Lower bounds from smaller clusters, for charges (−2, −3, +6, −1) of masses (2, 2, 1.5, 1) in a plane

Four point charges move in a continuous plane, with H = Σ pᵢ²/2mᵢ + Σᵢ<ⱼ qᵢqⱼ/rᵢⱼ and ħ = 1. Particles 1 to 4 have charges −2, −3, +6, −1 and masses 2, 2, 1.5, 1. E is the bottom of the spectrum, at zero total momentum. Labels such as 13 name groups of particles. Bound E by splitting H.

Bounds are rounded outwards (lower ones down, upper ones up). Gaps, and percentages of them, come from the printed numbers.

If H is split into pieces, E is at least the sum of their ground energies. An attraction −g/r with kinetic energy νk²/2, where the momentum k is conjugate to the separation, has the ground energy −2g²/ν. An isolated pair has ν = 1/mᵢ + 1/mⱼ:
attracting pairs | g | ν | energy alone
13 | 12 | 7/6 | −246.9
23 | 18 | 7/6 | −555.4
34 | 6 | 5/3 | −43.2

Drop the repulsions (12, 14, 24) and divide each particle's kinetic energy equally among its attractions. Rounded down, the pairs get ν₁₃ = ν₂₃ = 13/18; ν₃₄ = 11/9, so E ≥ −2[144/(13/18) + 324/(13/18) + 36/(11/9)] ≥ −1355.0. Better, particle 3 gives 0.25 to 13 and 0.75 to 23. Then ν₁₃ = 2/3; ν₂₃ = ν₃₄ = 1, and E ≥ −2[144/(2/3) + 324/1 + 36/1] = −1152.0.

At zero total momentum p₁ can be eliminated, and any combination Σcₙpₙ with cⱼ − cᵢ = 1 (and c₁ = 0) is conjugate to the separation of i and j. A semidefinite program picks
k₁₃ = 0.775p₂ + p₃ + 0.612p₄, ν₁₃ = 0.986
k₂₃ = −0.604p₂ + 0.396p₃ − 0.078p₄, ν₂₃ = 1.114
k₃₄ = −0.018p₂ − 0.059p₃ + 0.941p₄, ν₃₄ = 1.266
To three decimals, Σνk² is 0.999p₂² + 1.165p₃² + 1.497p₄² + 0.998p₂·p₃ + 0.997p₂·p₄ + 0.997p₃·p₄, and twice the kinetic energy is p₂² + 1.167p₃² + 1.5p₄² + p₂·p₃ + p₂·p₄ + p₃·p₄. Unrounded, the latter minus the former is positive semidefinite. So E ≥ −2[144/0.986 + 324/1.114 + 36/1.266] ≥ −930.7.

A triple can also keep part of a repulsion. Each takes a positive part of the kinetic form, which fixes its three ν (rounded here, with their shares of the isolated values; the rest of each is spent in triples that lack that pair). Its energy is at least inf (hφ)/φ for its Hamiltonian h and any φ > 0 (Barta). Here log φ is a polynomial of 255 terms in compactified distances, and Bernstein expansions verify the infimum. With optimized shares:
123: potential −11.04/r₁₃ − 16.92/r₂₃ + 6/r₁₂, with ν₁₃ = 1.057 (91%), ν₂₃ = 1.096 (94%), ν₁₂ = 0.874 (87%). Its pair 23 alone would have −522.4, and the triple is above −619.50.
134: potential −0.96/r₁₃ − 2.4/r₃₄ + 2/r₁₄, with ν₁₃ = 0.1053 (9.0%), ν₃₄ = 0.6298 (38%), ν₁₄ = 0.4311 (29%). Its pair 34 alone would have −18.29, and the triple is above −19.02.
234: potential −1.08/r₂₃ − 3.6/r₃₄ + 3/r₂₄, with ν₂₃ = 0.06961 (6.0%), ν₃₄ = 0.73395 (44%), ν₂₄ = 0.57245 (38%). Its pair 34 alone would have −35.32, and the triple is above −35.79.
So E ≥ −619.50 − 19.02 − 35.79 ≥ −674.4.

From above, 200 correlated Gaussians give E ≤ −668.4, in ball arithmetic. Relative to that energy:
pieces | E ≥ | gap | seconds
pairs, equal shares | −1355.0 | 103% | –
pairs, tuned shares | −1152.0 | 72% | –
pairs, mixed momenta | −930.7 | 39% | 0.03
triples | −674.4 | 0.90% | 85
Thus −674.4 ≤ E ≤ −668.4, from the row for triples. Triples close 98% of the gap that pairs leave.

The rest is uncertified. The triples' own trial energies add up to −669.7, so up to about 78% of their gap comes from bounding them, and the rest from the splitting. With the repulsions dropped, the best triples would give about −913. In the Gaussian state the repulsion is 150 (12), 7.90 (14) and 12.3 (24), or 65% of the pairs' gap of 262.3. Each triple's mean in that state exceeds its bound. The last column is the loss, relative to |E|, of the best splitting without that triple and its copies.
triple | mean | excess, over all copies | loss without it
123 | −616.18 | 3.32 | 30%
134 | −17.84 | 1.18 | 2.0%
234 | −34.43 | 1.36 | 4.2%

The relaxations' optimal ⟨1/r⟩, beside the Gaussian state's:
pairs | coupling | pairs' optimum | triples' optimum | Gaussians
12 | +6 | dropped | 25 | 25.0
13 | −12 | 48.7 | 34 | 33.8
14 | +2 | dropped | 4.5 | 3.95
23 | −18 | 64.6 | 60 | 59.8
24 | +3 | dropped | 5.0 | 4.11
34 | −6 | 19.0 | 5.8 | 4.25